A spin-1 Coulomb problem with Rashba coupling, in a Zeeman field

In effective atomic units, H = ½p² + 2(S_xp_y − S_yp_x) − 0.1S_z − 1/r, with spin-1 matrices S. Enclose E, the lowest level with J_z = L_z + S_z = 1, in the 2D continuum.

Bounds, including intermediate ones, are rounded outwards (lower ones down, upper ones up), and each ε up to which W ≥ 0 is proved is rounded down. Gaps and percentages come from the printed numbers.

Without the attraction, H₀ has the lowest band ½p² − √((2p_y)² + (2p_x)² + 0.1²). At its minimum the spin makes an angle with the field whose cosine is 0.025, and the energy is E₀ = −2²/2 − 0.1²/8 = −2.00125.

Absorbing the coupling into a matrix gauge field costs at most (4 + 4)/2, so the diamagnetic inequality gives E ≥ −2 − 4 − 0.1 = −6.1. Giving 0.245p² to the attraction puts its lowest level in this sector, n = 1/2, at −2/0.49. Then the band of H₀ − 0.245p² starts at −2²/1.02 − 0.51·0.1²/8 ≥ −3.923. Together, E ≥ −8.005. From above, the trial function e^(−λr) with n, m, spin = 1/2, 0, +1 has ⟨H⟩ = 0.5λ² − 2λ − 0.1, and λ = 2 gives E ≤ −2.1.

To prove E ≥ ε, show that H − ε has no negative eigenvalue. For a share t of the kinetic energy, write H − ε = [t(p² + λ²)/2 − 1/r] + W. The bracket is diagonal in the Sturmians, which are Coulomb functions with the common exponent λ and ⟨1/r⟩ = 1. Its entries are tλn − 1, with n = radial nodes + |m| + ½, so only the first few are negative. If W ≥ 0, then W ≥ WP(PWP)⁻¹PW for any projector P (Aronszajn), and with P on a few Sturmians that leaves a finite matrix. For one function φ, with w = ⟨s, Wφ⟩ on each Sturmian s, the determinant changes sign, so that one negative eigenvalue is lifted, if ⟨φ, Wφ⟩ + Σw²/(tλn − 1) < 0. Sturmians left out of a table have w = 0.

Take t = 0.39, λ = 3 and ε = −5.04. Then the band of H₀ − 0.195p² starts at −2²/1.22 − 0.61·0.1²/8 ≥ −3.27946. That is at least ε + tλ²/2 = −3.285, so W ≥ 0. For the single Sturmian φ with n, m, spin = 1/2, 0, +1,
  Wφ = [0.915/r + 0.54 + 2(S_xp_y − S_yp_x) − 0.1S_z]φ.
The table has each operator's element between s and φ at λ = 1. By scaling, w is their sum with the weights 0.54/3 = 0.18, 2 and −0.1/3 ≈ −0.033333, plus 0.915 for s = φ.
s (n, m, spin) | overlap | S_xp_y − S_yp_x | S_z | w | tλn − 1 | w²/(tλn − 1)
1/2, 0, +1 | 1/2 | 0 | 1/2 | 0.9883 | −0.415 | −2.354
3/2, 0, +1 | −1/2 | 0 | −1/2 | −0.07333 | 0.755 | 0.0071
3/2, 1, 0 | 0 | 1/2 | 0 | 1.000 | 0.755 | 1.325
The last column and ⟨φ, Wφ⟩ = 0.9883 add up to −0.034 < 0. That lifts the bracket's only negative entry, so E ≥ −5.04.

A mixture φ = Σ c·s does better, at t = 0.31, λ = 3 and ε = −4.4. Then the band of H₀ − 0.155p² starts at −2²/1.38 − 0.69·0.1²/8 ≥ −2.89942. That covers ε + tλ²/2 = −3.005. With ⟨X⟩ for ⟨s, Xφ⟩ at λ = 3,
  w = ⟨s, Wφ⟩ = 2.07·n·c − 0.1⟨1⟩ + 2⟨S_xp_y − S_yp_x⟩ − 0.1⟨S_z⟩.
s (n, m, spin) | c | ⟨1⟩ | ⟨S_xp_y − S_yp_x⟩ | ⟨S_z⟩ | w | tλn − 1 | w²/(tλn − 1)
1/2, 0, +1 | 15 | 2.500 | −3.000 | 2.500 | 9.025 | −0.535 | −152.2
3/2, 0, +1 | 0 | −2.167 | 0 | −2.167 | 0.4334 | 0.395 | 0.48
3/2, 1, 0 | −6 | −3.0000 | 10.449 | 0 | 2.568 | 0.395 | 16.70
5/2, 0, +1 | −1 | −0.8333 | 3.000 | −0.8333 | 0.9917 | 1.325 | 0.74
5/2, 1, 0 | 0 | 1.732 | 0 | 0 | −0.1732 | 1.325 | 0.023
5/2, 2, −1 | 2 | 1.667 | −7.348 | −1.667 | −4.346 | 1.325 | 14.25
7/2, 0, +1 | 0 | 0.5000 | 0 | 0.5000 | −0.1000 | 2.255 | 0.0044
7/2, 1, 0 | 0 | 0 | −2.225 | 0 | −4.450 | 2.255 | 8.782
Here Σ cw = 110.3 and the last column sums to −111.2. Their total is negative, so E ≥ −4.4.

Now P takes all Sturmians with n ≤ N. The upper bound is Rayleigh–Ritz's in the same shells, with its own λ, and both are checked in interval arithmetic.
N | functions | λ | t | lower | upper | gap/binding | seconds, given λ
1/2 | 1 | 3 | 0.39 | −5.04 | −2.1 | 1.3 | 0.009
3/2 | 3 | 3 | 0.33 | −4.48 | −3.63 | 0.37 | 0.009
5/2 | 6 | 3 | 0.315 | −4.343 | −4.249 | 0.041 | 0.01
9/2 | 12 | 3 | 0.31 | −4.3134 | −4.3100 | 0.0015 | 0.009
13/2 | 18 | 3 | 0.31 | −4.312304 | −4.312200 | 4.5e-5 | 0.009
19/2 | 27 | 3 | 0.31 | −4.31226994 | −4.31226939 | 2.4e-7 | 0.009
The binding energy obeys 2.31101939 ≤ E₀ − E ≤ 2.31101994, and relative gaps use its lower end. The earlier lower bounds fall short of the best upper one by 77% (diamagnetic inequality), 160% (shared kinetic energy), 31% (one-function projection) and 3.8% (mixture).

Perturbation theory from −2 adds −0.1 at first order, and −2 (|m| = 1) at second order. Its total, −4.100, is above the best upper bound by 9.2% of the binding energy.

At N = 13/2 and λ = 3, a small t leaves more Sturmians with tλn < 1, and a large t makes W ≥ 0 fail sooner:
t | 1/(tλ) | W ≥ 0 is proved up to ε = | lower
0.03 | 11.1 | −2.199 | none found
0.08 | 4.17 | −2.536 | −4.3133
0.2 | 1.67 | −3.401 | −4.31243
0.31 | 1.08 | −4.295 | −4.312304
0.61 | 0.546 | −7.874 | −7.88

The best Ritz function's moments (uncertified), with the first trial's in brackets, are ⟨1/r⟩ ≈ 3.95 (4.00), ⟨r⟩ ≈ 0.493 (0.500), ⟨S_xp_y − S_yp_x⟩ ≈ −2.29 (0) and ⟨S_z⟩ ≈ 0.478 (1.00). The weights of abs(m) = 0, 1 and 2 are 0.56793, 0.34234 and 0.08973.

Other levels, bounded the same way:
sector | level | lower | upper | level − E ≥ | ≤
J_z = 0 | 1 | −5.0396 | −5.0395 | −0.7274 | −0.7272
J_z = 2 | 1 | −2.7773 | −2.7772 | 1.5349 | 1.5351
J_z = −1 | 1 | −4.2206 | −4.2205 | 0.0916 | 0.0918

Varying the Zeeman field:
Zeeman field | E₀ | binding at least | at most
0 | −2 | 2.2654 | 2.2655
0.05 | −2.000 | 2.2882 | 2.2883
0.1 | −2.00125 | 2.3110 | 2.3111
0.2 | −2.005 | 2.3560 | 2.3561
0.4 | −2.02 | 2.4439 | 2.4440